Quantum free energy of a crystal with the Heusler structure at T = 1/4

An infinite crystal has lattice vectors (0, 2, 2), (2, 0, 2) and (2, 2, 0), with A of mass 4 at (0, 0, 0), B of mass 1 at (1, 1, 1), (3, 3, 3) and C of mass 8 at (2, 2, 2). Each pair along a unit vector n has energy ½κ(n·(u − u′))² in its displacements, with κ = 4 at distance √3 and κ = 1 at distance 2. With ħ and Boltzmann's constant 1, bound W, the excess of the quantum over the classical free energy per mode.

Bounds are rounded outwards (lower ones down, upper ones up), and the gaps between them come from the printed numbers.

W is the mean of g = T ln(sinh y/y), y = 2√x, over the eigenvalues x = ω² of D, the matrix of force constants with each row divided by the mass of its site. As a sum of T ln(1 + x/ν²) over Matsubara frequencies ν, g(x) has derivatives of alternating sign. Since (a − b)² ≤ 2a² + 2b² for each spring, x is at most twice the highest ω² of one atom with the rest clamped, so x ≤ 76/3.

Site A has eight springs of 4 to mass 1 and six springs of 1 to mass 8, so its own block of D has eigenvalues 19/6, 19/6, 19/6 and it adds to tr D² 3×(19/6)² + 8×4 + 6×1/32 = 2989/48.
Each of the two sites B has four springs of 4 to mass 8, four springs of 4 to mass 4 and six springs of 1 to mass 1, so its own block of D has eigenvalues 38/3, 38/3, 38/3 and it adds to tr D² 3×(38/3)² + 4×2 + 4×4 + 6×1 = 1534/3.
Site C has eight springs of 4 to mass 1 and six springs of 1 to mass 4, so its own block of D has eigenvalues 19/12, 19/12, 19/12 and it adds to tr D² 3×(19/12)² + 8×2 + 6×1/32 = 569/24.

For k = 0, 1, …, the moments mₖ = ⟨xᵏ⟩ begin 1, 361/48, 53215/576, 4325651/3456, 10022383/576, then about 245296. The means of (76/3 − x)xᵏ begin 285/16, 6281/64, 1254343/1152, 74173291/5184, then about 195504. These means, and the rules and series below, use the unrounded moments.

A Gauss, Radau or Lobatto rule replaces the spectrum by a few weighted nodes with the same moments up to order K, fixing none, one or both ends of x's range as nodes. The others are the roots of a polynomial that is orthogonal under the weight which vanishes at those ends. The rule integrates a Hermite interpolant of g, whose remainder has one sign, so rules with a node at 0 give lower bounds and the others upper bounds.
K = 1: Lobatto gives (45/64) g(0) + (19/64) g(76/3), so W ≥ 0.524.
   Gauss gives g(361/48), so W ≤ 0.773.
K = 2: Radau gives 0.3878 g(0) + 0.6122 g(12.28), so W ≥ 0.668.
   Radau gives 0.8985 g(5.510) + 0.10145 g(76/3) ≈ 0.5515 + 0.1792, so W ≤ 0.731.
K = 3: Lobatto gives 0.3540 g(0) + 0.6212 g(11.09) + 0.02480 g(76/3) ≈ 0 + 0.632 + 0.044, so W ≥ 0.676.
   Gauss, from the roots of 3961872x² − 61578372x + 97094599, gives 0.5209 g(1.781) + 0.4791 g(13.76) ≈ 0.129 + 0.566, so W ≤ 0.695.
K = 4: Radau, from the roots of x² − 17.344x + 46.635, gives 0.1840 g(0) + 0.36644 g(3.3270) + 0.44957 g(14.017) ≈ 0 + 0.15207 + 0.53740, so W ≥ 0.6894.
   Radau, from the roots of x² − 15.1591x + 22.3936, gives 0.50771 g(1.6587) + 0.489535 g(13.5004) + 0.002754 g(76/3) ≈ 0.11813 + 0.57042 + 0.00486, so W ≤ 0.6935.

Gaps are relative to the last row's midpoint, W ≈ 0.692, and some odd K are skipped.
K | W ≥ | W ≤ | gap/W
5 | 0.6907 | 0.6926 | 0.27%
6 | 0.69196 | 0.69242 | 0.066%
7 | 0.69200 | 0.69216 | 0.023%
8 | 0.692074 | 0.692138 | 0.0092%
10 | 0.6921153 | 0.6921208 | 0.00079%
12 | 0.6921167 | 0.6921180 | 0.00019%
These rules and 12 exact moments took 2 s. The Wigner–Kirkwood series begins 361/288 − 10643/5184 + 4325651/612360 − 1431769/48600 ≈ −23.20, with growing terms. Over a range of T, K = 8 gives:
T | W ≥ | W ≤
1 | 0.286783 | 0.286784
1/2 | 0.481292 | 0.481294
1/4 | 0.692074 | 0.692138
1/8 | 0.87262 | 0.87353
1/16 | 1.0040 | 1.0069

The derivatives of √x alternate too, so the K = 12 rules put the zero-point energy per mode at 1.2245 ≤ ⟨ω⟩/2 ≤ 1.2262.